A bulk donor with spin–orbit coupling along one axis, in a Zeeman field

In effective atomic units, H = ½p² + 0.2σ_yp_z − 0.2σ_z − 1/r, with Pauli matrices σ. Enclose E, the lowest level with L_z = m = 0 and odd parity under z → −z combined with σ_z, in the 3D continuum.

Bounds, including intermediate ones, are rounded outwards (lower ones down, upper ones up). Gaps and percentages come from the printed numbers.

Without the attraction, H₀ has the lowest band ½p² − √((0.2p_z)² + 0.2²). At its minimum the spin lies along the field, and the energy is E₀ = −0.2.

Absorbing the coupling into a matrix gauge field costs at most 0.04/2, so the diamagnetic inequality gives E ≥ −0.5 − 0.02 − 0.2 = −0.72. Giving 0.43p² to the attraction puts its lowest level in this sector, n = 1, at −0.5/0.86. Then the band of H₀ − 0.43p² starts at −0.2²/0.28 − 0.14·0.2²/0.08 = −149/700. Together, E ≥ −0.7943. From above, the trial function e^(−λr) with nℓ, spin = 1s, ↓ has ⟨H⟩ = 0.5λ² − λ + 0.2, and λ = 1 gives E ≤ −0.3.

To prove E ≥ ε, show that H − ε has no negative eigenvalue. For a share t of the kinetic energy, write H − ε = [t(p² + λ²)/2 − 1/r] + W. The bracket is diagonal in the Sturmians, which are Coulomb functions with the common exponent λ and ⟨1/r⟩ = 1. Its entries are tλn − 1, with n = radial nodes + ℓ + 1, so only the first few are negative. If W ≥ 0, then W ≥ WP(PWP)⁻¹PW for any projector P (Aronszajn), and with P on a few Sturmians that leaves a finite matrix. For one function φ, with w = ⟨s, Wφ⟩ on each Sturmian s, the determinant changes sign, so that one negative eigenvalue is lifted, if ⟨φ, Wφ⟩ + Σw²/(tλn − 1) < 0. Sturmians left out of a table have w = 0.

Take t = 0.81, λ = 0.8 and ε = −0.465. Then the band of H₀ − 0.405p² starts at −0.2²/0.38 − 0.19·0.2²/0.08 ≥ −0.20027. That is at least ε + tλ²/2 = −0.2058, so W ≥ 0. For the single Sturmian φ with nℓ, spin = 1s, ↓,
  Wφ = [0.152/r + 0.145 + 0.2σ_yp_z − 0.2σ_z]φ.
The table has each operator's element between s and φ at λ = 1. By scaling, w is their sum with the weights 0.145/0.8 = 0.18125, 0.2 and −0.2/0.8 = −0.25, plus 0.152 for s = φ.
s (nℓ, spin) | overlap | σ_yp_z | σ_z | w | tλn − 1 | w²/(tλn − 1)
1s, ↓ | 1 | 0 | −1 | 0.58325 | −0.352 | −0.96642
2s, ↓ | −√2/2 | 0 | √2/2 | −0.30494 | 0.296 | 0.31415
2p, ↑ | 0 | √2/2 | 0 | 0.14142 | 0.296 | 0.067566
The last column and ⟨φ, Wφ⟩ = 0.58325 add up to −0.0015 < 0. That lifts the bracket's only negative entry, so E ≥ −0.465.

Now P takes all Sturmians with n ≤ N. The upper bound is Rayleigh–Ritz's in the same shells, with its own λ, and both are checked in interval arithmetic.
N | functions | λ | t | lower | upper | gap/binding | seconds, given λ
1 | 1 | 0.8 | 0.81 | −0.464 | −0.300 | 0.88 | 0.009
2 | 3 | 0.7 | 0.79 | −0.397 | −0.3799 | 0.092 | 0.009
3 | 6 | 0.8 | 0.58 | −0.38587 | −0.38537 | 0.0027 | 0.009
5 | 15 | 0.8 | 0.58 | −0.38565381 | −0.38565334 | 2.5e-6 | 0.009
7 | 28 | 0.8 | 0.58 | −0.38565364652 | −0.38565364620 | 1.7e-9 | 0.01
The binding energy obeys 0.18565364620 ≤ E₀ − E ≤ 0.18565364652, and relative gaps use its lower end. The earlier lower bounds fall short of the best upper one by 180% (diamagnetic inequality), 220% (shared kinetic energy) and 43% (one-function projection).

Perturbation theory from −1/2 adds 0.2 at first order, and −0.02 (ℓ = 1) at second order. Its total, −0.3200, is above the best upper bound by 35% of the binding energy.

The best Ritz function's moments (uncertified), with the first trial's in brackets, are ⟨1/r⟩ ≈ 0.652 (1.00), ⟨r⟩ ≈ 2.63 (1.50), ⟨σ_yp_z⟩ ≈ −0.435 (0) and ⟨σ_z⟩ ≈ 0.0800 (−1.00). The weights of ℓ = 0, 1 and 2 are 0.4533, 0.5395 and 0.0067, with the rest at higher ℓ.

Varying the Zeeman field:
Zeeman field | E₀ | binding at least | at most
0 | −0.02 | 0.49998 | 0.50001
0.1 | −0.1 | 0.33270 | 0.33271
0.2 | −0.2 | 0.18565 | 0.18566
0.4 | −0.4 | 0.13619 | 0.13620
0.8 | −0.8 | 0.12934 | 0.12935

The sector's lowest level of H + gσ_z is concave in g, and its slope is the mean ⟨σ_z⟩. So the chords between lower bounds at ±g and E ≤ −0.38565364620 enclose that mean.
g | lower at g | lower at −g | mean ≥ | ≤
0.06 | −0.40432624750 | −0.41260333020 | −0.32 | 0.45
0.006 | −0.38544303811 | −0.38640082256 | 0.035 | 0.125
0.0006 | −0.38560835640 | −0.38570431354 | 0.0754 | 0.0845